Two electrons in an elliptic quantum dot

Two electrons in a trap with frequencies 1 and 1.5 have the relative Hamiltonian H = p² + ¼[x² + 2.25y²] + λ/r on ℝ², in oscillator units, with λ = 20. E₁ ≤ E₂ ≤ … are its singlet levels that are odd in x and odd in y.

Bounds, including ρ, are rounded outwards (lower ones down, upper ones up). Gaps come from the printed numbers.

At λ = 0, the levels (i + ½) + 1.5(j + ½), with i odd and j odd, begin with 3.75 at (1, 1), 5.75 at (3, 1), 6.75 at (1, 3), 7.75 at (5, 1), 8.75 at (3, 3), 9.75 at (1, 5), 9.75 at (7, 1), 10.75 at (5, 3), 11.75 at (3, 5), 11.75 at (9, 1) and 12.75 at (1, 7). The tangent 20/r ≥ 30/3.53 − 10r²/3.53³ takes 0.90936 off each squared trap frequency, leaving modes 0.30106 and 1.15786. So E₁ ≥ 10.686 from 8.49858 + 1.5 × 0.30106 + 1.5 × 1.15786 and E₂ ≥ 11.289 from 8.49858 + 3.5 × 0.30106 + 1.5 × 1.15786.

Trial functions are rᵏ sin lθ exp(−0.3r²), with θ the angle from the x axis and |l| ≤ k ≤ D. H sends rᵏ to (l² − k²)rᵏ⁻² + λrᵏ⁻¹ + (1.2k + 1.2)rᵏ + (0.2025 − 0.3125 cos²θ)rᵏ⁺², and between l = 2, 4 and 6, cos²θ has diagonal 1/2, 1/2, 1/2 and couplings 1/4 and 1/4.

Levels rise with λ, and if Eₙ₊₁ ≥ ρ, a state with mean η < ρ and variance σ² proves Eₙ ≥ η − σ²/(ρ − η). So start from E₁₁ ≥ 12.75, and raise λ while the Ritz value of E₁₀ (D = 28) stays under that.
λ | Ritz values just below η | η − σ²/(ρ − η) | from here on
2.5 | 10.57, 10.70, 11.54, 12.50 | 12.5699 − (1.6×10⁻¹²)/(12.75 − 12.5699) | E₁₀ ≥ 12.569
2.5 | 9.63, 10.57, 10.70, 11.54 | 12.4983 − (3.5×10⁻¹²)/(12.569 − 12.4983) | E₉ ≥ 12.498
5 | 9.52, 10.48, 11.36, 11.61 | 12.3145 − (1.2×10⁻¹³)/(12.498 − 12.3145) | E₈ ≥ 12.314
6.5 | 9.34, 10.02, 10.97, 11.82 | 12.1267 − (2.7×10⁻¹⁴)/(12.314 − 12.1267) | E₇ ≥ 12.126
7 | 8.45, 9.52, 10.19, 11.13 | 11.9759 − (2.2×10⁻¹³)/(12.126 − 11.9759) | E₆ ≥ 11.975
9.5 | 7.85, 9.32, 10.40, 11.00 | 11.9286 − (4.5×10⁻¹⁵)/(11.975 − 11.9286) | E₅ ≥ 11.928
12 | 8.74, 10.16, 11.23 | 11.7899 − (1.2×10⁻¹⁴)/(11.928 − 11.7899) | E₄ ≥ 11.789
13.5 | 9.24, 10.65 | 11.7075 − (1.0×10⁻¹⁵)/(11.789 − 11.7075) | E₃ ≥ 11.707
16.5 | 10.21 | 11.6027 − (7.2×10⁻¹⁶)/(11.707 − 11.6027) | E₂ ≥ 11.602

At λ = 20, take ρ = 11.602. The same inequality, Temple's, now bounds E₁ from the unrounded η and σ². E₁'s gap is relative to its Coulomb shift 7.52.
D | functions | E₁ | σ² for E₁ | gap | time
4 | 4 | ≤ 11.699 | 1.4 | – | 7 ms
6 | 9 | [10.35, 11.34] | 0.26 | 13% | 7 ms
8 | 16 | [11.17, 11.28] | 0.033 | 1.5% | 10 ms
12 | 36 | [11.26986, 11.27024] | 0.00012 | 0.0051% | 20 ms
16 | 64 | [11.27022354, 11.27022404] | 1.6×10⁻⁷ | 6.6×10⁻⁶% | 30 ms
24 | 144 | [11.270224026, 11.270224027] | 6.7×10⁻¹⁴ | 1.3×10⁻⁸% | 0.14 s
For E₁ alone, ρ = 11.289 would have served too. E₁'s trial state has weights 0.6523, 0.3025, 0.0419, 0.0031, 0.0002 in l = 2, 4, 6, 8, 10, and under 0.0001 in each other l.